Sum-rule bounds on the polarizability of HGaS

HGaS is linear, in the order H–Ga–S along z. It has Ga–H = 1.54 Å and Ga–S = 2.02 Å. Ĥ is the Coulomb Hamiltonian of 8 electrons (40 more are frozen) in 8 orbitals: 11σ² 12σ² 5π⁴ of Hartree–Fock (RHF) in aug-cc-pVDZ, and the 4 virtual combinations spanning their coupled response to an electric field along x. Its rounded integrals define a finite-basis problem, not the continuum one. Energies are in Eh, with totals counted from E(RHF) = −2321.352 Eh. The Fock levels are 11σ −0.585 (52% on Ga), 12σ −0.431 (61% on S), 5π −0.348 (82% on S), v₁ 0.056, v₂ 0.126, v₃ 0.225 and v₄ 0.258. Percentages are uncertified weights of orbitals on atoms and, below, of vectors in excitations i → a of the RHF determinant (only the largest are listed).

ψ is the lowest of 480 ¹A₁ states (in C₂v). An excited state n, at ω above it, has strength s = |⟨n|X|ψ⟩|², where X sums the electrons' coordinates. Bound α_xx = 2Σs/ω in atomic units, from the sums m_k = Σsωᵏ, which are expectation values in ψ, and a sharp floor under ω. Bounds are rounded outwards. Widths are taken from the printed bounds; other table entries, intermediate steps and diagnostics use unrounded values.

X takes ψ into 444 excited ¹B₁ states, as 38% 5π → v₂, 22% 11σ → v₁ and 19% 5π → v₃. The lowest (49% 5π → v₂) has ω ≥ Δ = 0.264. Both ψ and Δ come from an untimed diagonalization, and are then verified. The sums are m₀ = 8.11654, m₁ = 3.36234, m₂ = 1.46356 and m₃ = 0.666933. Putting every ω at Δ gives Unsöld's α_xx ≤ 2m₀/Δ = 16.233/0.264 ≈ 61.5. The mean is a₁ = m₁/m₀ = 0.41426, so by convexity α_xx ≥ 16.233/0.41426 ≈ 39.1. With the variance b₁² = m₂/m₀ − a₁² ≈ 0.00871, the worst case is a 2×2 matrix with elements a₁, b₁ and a* that has one level at Δ. That needs a* = 0.264 + 0.00871/(0.41426 − 0.264) ≈ 0.3220, so α_xx ≤ 16.233/(0.41426 − 0.00871/0.3220) ≈ 42.0. From m₃ the true element is a₂ ≈ 0.4437, and 16.233/(0.41426 − 0.00871/0.4437) ≈ 41.13 is a lower bound again. In general the sums through m_2k fix k Lanczos steps, and α_xx = 2m₀/(a₁ − b₁²/(a₂ − b₂²/…)). As the derivatives of 1/ω alternate in sign, this is too low when cut off after a_k (Gauss), and too high when closed by the a* that puts a pole at Δ (Radau):
k | a_k | b_k | a* | α_xx ≥ | ≤ | width/middle
1 | 0.4143 | 0.09332 | 0.3220 | 39.1 | 42.0 | 7.2%
2 | 0.4437 | 0.2322 | 0.7069 | 41.13 | 41.57 | 1.1%
3 | 1.029 | 0.4131 | 0.7943 | 41.410 | 41.498 | 0.21%
4 | 1.144 | 0.4524 | 0.8495 | 41.465 | 41.484 | 0.046%
5 | 1.548 | 0.7171 | 0.9997 | 41.4742 | 41.4799 | 0.014%

The 5 steps take 1 ms. At k = 2, Gauss puts the rounded strengths 4.690 at 0.334 and 3.426 at 0.523, and Radau 1.885 at 0.264, 6.131 at 0.453 and 0.100 at 0.847. The uncertified spectrum's main lines are 1.07 at 0.274 (47% 12σ → v₁), 3.01 at 0.425 (71% 11σ → v₁) and 2.21 at 0.491 (43% 12σ → v₄). Radau's pole at Δ gives 34% of its bound, and the real level 13% of α_xx. The upper side has 20% of the unrounded slack. The oscillator strengths sum to 2m₁ = 6.72, against 8 active electrons.

For comparison, coupled Hartree–Fock with all electrons and all of aug-cc-pVDZ gives α_xx = 41.9 (uncertified). At a frequency ν < 0.264, 2/ω becomes 1/(ω − ν) + 1/(ω + ν). At k = 5, the ν² coefficient of α_xx lies in [327.6, 328.9], and α_xx(ν) in:
ν | k = 1 | k = 2 | k = 5
0.079 | [40.6, 44.4] | [43.09, 43.82] | [43.656, 43.674]
0.16 | [46.0, 55.1] | [50.8, 53.8] | [52.95, 53.12]
0.24 | [58.9, 132.1] | [74.3, 120.2] | [99.7, 111.4]